Four spin-polarized electrons on Haldane's sphere at 2l = 9 with V₁ and V₃ repulsion

N = 4 spin-polarized electrons share the 10 orbitals of one Landau level on a sphere, a finite shell with l = 9/2. That is the value 2l = 3 N − 3 of Laughlin's ν = 1/3 state. With n_m the number of pairs of angular momentum 2l − m (m odd), and Haldane's pseudopotentials V_m as coefficients,
H = n₁ + 0.5 n₃.
Bound the ground-state energy E.

Bounds are rounded outwards (lower ones down, upper ones up), and the certificate's constant down. Gaps come from the printed numbers.

The 5 numbers n_m ≥ 0 sum to 6. Spread evenly over the pair states they give 3.1333, the mean energy of all 210 states. The occupations 1000011100 of the L_z orbitals give E ≤ 2.2928. An unrestricted determinant (30 ms) gives E ≤ 2.1743. The best vector in 18 occupation states (6 ms) gives E ≤ 1.6936. Gaps to the best upper bound are given as shares of the 1.4397 gained below that mean.

Minimizing ⟨H⟩ over mean n_m, under conditions that every state obeys, bounds E from below. The rank-k density multipole has the square G_k = 4 + 2 Σ R_k(m) n_m ≥ 0, where the 6j symbol in R_k(m) = 10(−1)^m{9/2 9/2 9−m; 9/2 9/2 k} makes it a polynomial in x = (9 − m)(10 − m)/49.5 − 1: R₁ = x, R₂ = (99 x² + 2 x − 33)/64.
With G₁ alone, the minimum 1.5000 has n₁ = 1.5 and n₅ = 4.5, where R₁ ≈ 0.455, −0.596 and G₁ = 0. Dually, with rounded multipliers, every V_m ≥ 0.5672 + 0.9519 R₁, and Σ R_k n_m ≥ −2, so E ≥ 6·0.5672 − 2·0.9519 ≥ 1.4994.
With G₁, …, G₄ alone, the minimum 1.5468 has n₁ ≈ 1.24, n₃ ≈ 0.609 and n₅ ≈ 4.15, where R₄ ≈ −0.434, 0.382, −0.408 and G₁ = G₄ = 0. Dually, again with rounded multipliers, every V_m ≥ 0.6078 + 0.9542 R₁ + 0.0960 R₄, so E ≥ 6·0.6078 − 2·1.0502 ≥ 1.5464.
Each row gives the bound, and the multipole that its minimum violates most, both from unrounded n_m.
conditions | E ≥ | gap | worst multipole | time
G_k, k ≤ 1 | 1.5000 | 13% | G₄ = −0.98 | <1 ms
G_k, k ≤ 2 | 1.5000 | 13% | G₄ = −0.98 | <1 ms
G_k, k ≤ 3 | 1.5000 | 13% | G₄ = −0.98 | <1 ms
G_k, k ≤ 4 | 1.5468 | 10% | all ≥ 0 | <1 ms

A rounded certificate for the full linear program subtracts
0.477 G₁ + 0.048 G₄
from H, leaving the constant −2.10000 and pair energies ≥ 0.60774. So E ≥ 6·0.60774 − 2.10000 ≥ 1.5464. The best trial state's excess of 0.1472 over that sits, by unrounded values, in G₄ (64%), n₉ (31%) and n₇ (5%). The unrounded certificate, which isn't printed, proves the stronger 1.5468.

For cubic O, O†O + OO† has no three-body part, so it constrains the n_m too. Its positivity for O = a†a†a† (T1: 9 blocks up to 2×2, 10 ms) gives 1.6066 (gap 6.0%). Adding O = a†a†a (T2: 13 blocks up to 5×5, 20 ms) gives 1.6874 (gap 0.43%). In all, 1.6874 ≤ E ≤ 1.6936, with the lower bound from the run with T2, whose own certificate isn't printed.

The mean n_m at each optimum, and the structure factor from all the unrounded n_m (uncertified):
m | x | spread evenly | linear program | + T1, T2 | best trial
1 | 0.45 | 2.27 | 1.24 | 1.01 | 0.94
3 | −0.15 | 1.73 | 0.61 | 1.35 | 1.50
5 | −0.60 | 1.20 | 4.15 | 3.41 | 3.34
7 | −0.88 | 0.67 | 0 | 0.04 | 0.03
9 | −1.00 | 0.13 | 0 | 0.19 | 0.18
G_k/4 for k = 1, …, 9, linear program: 0, 0.77, 1.59, 0, 0.86, 1.61, 0.36, 0.07, 0.74.
+ T1, T2: 0.00, 0.71, 1.47, 0.44, 0.74, 1.40, 0.27, 0.29, 0.67.
Best trial: 0.00, 0.68, 1.49, 0.49, 0.74, 1.36, 0.26, 0.30, 0.68.

With the same H and other fluxes:
2l | E ≥ | E ≤
7 | 2.8720 | 2.9167
8 | 2.2171 | 2.2172
9 | 1.6874 | 1.6936
10 | 1.2026 | 1.3831
The cusp E(8) + E(10) − 2E(9) lies between 0.0325 and 0.2255, so it is positive.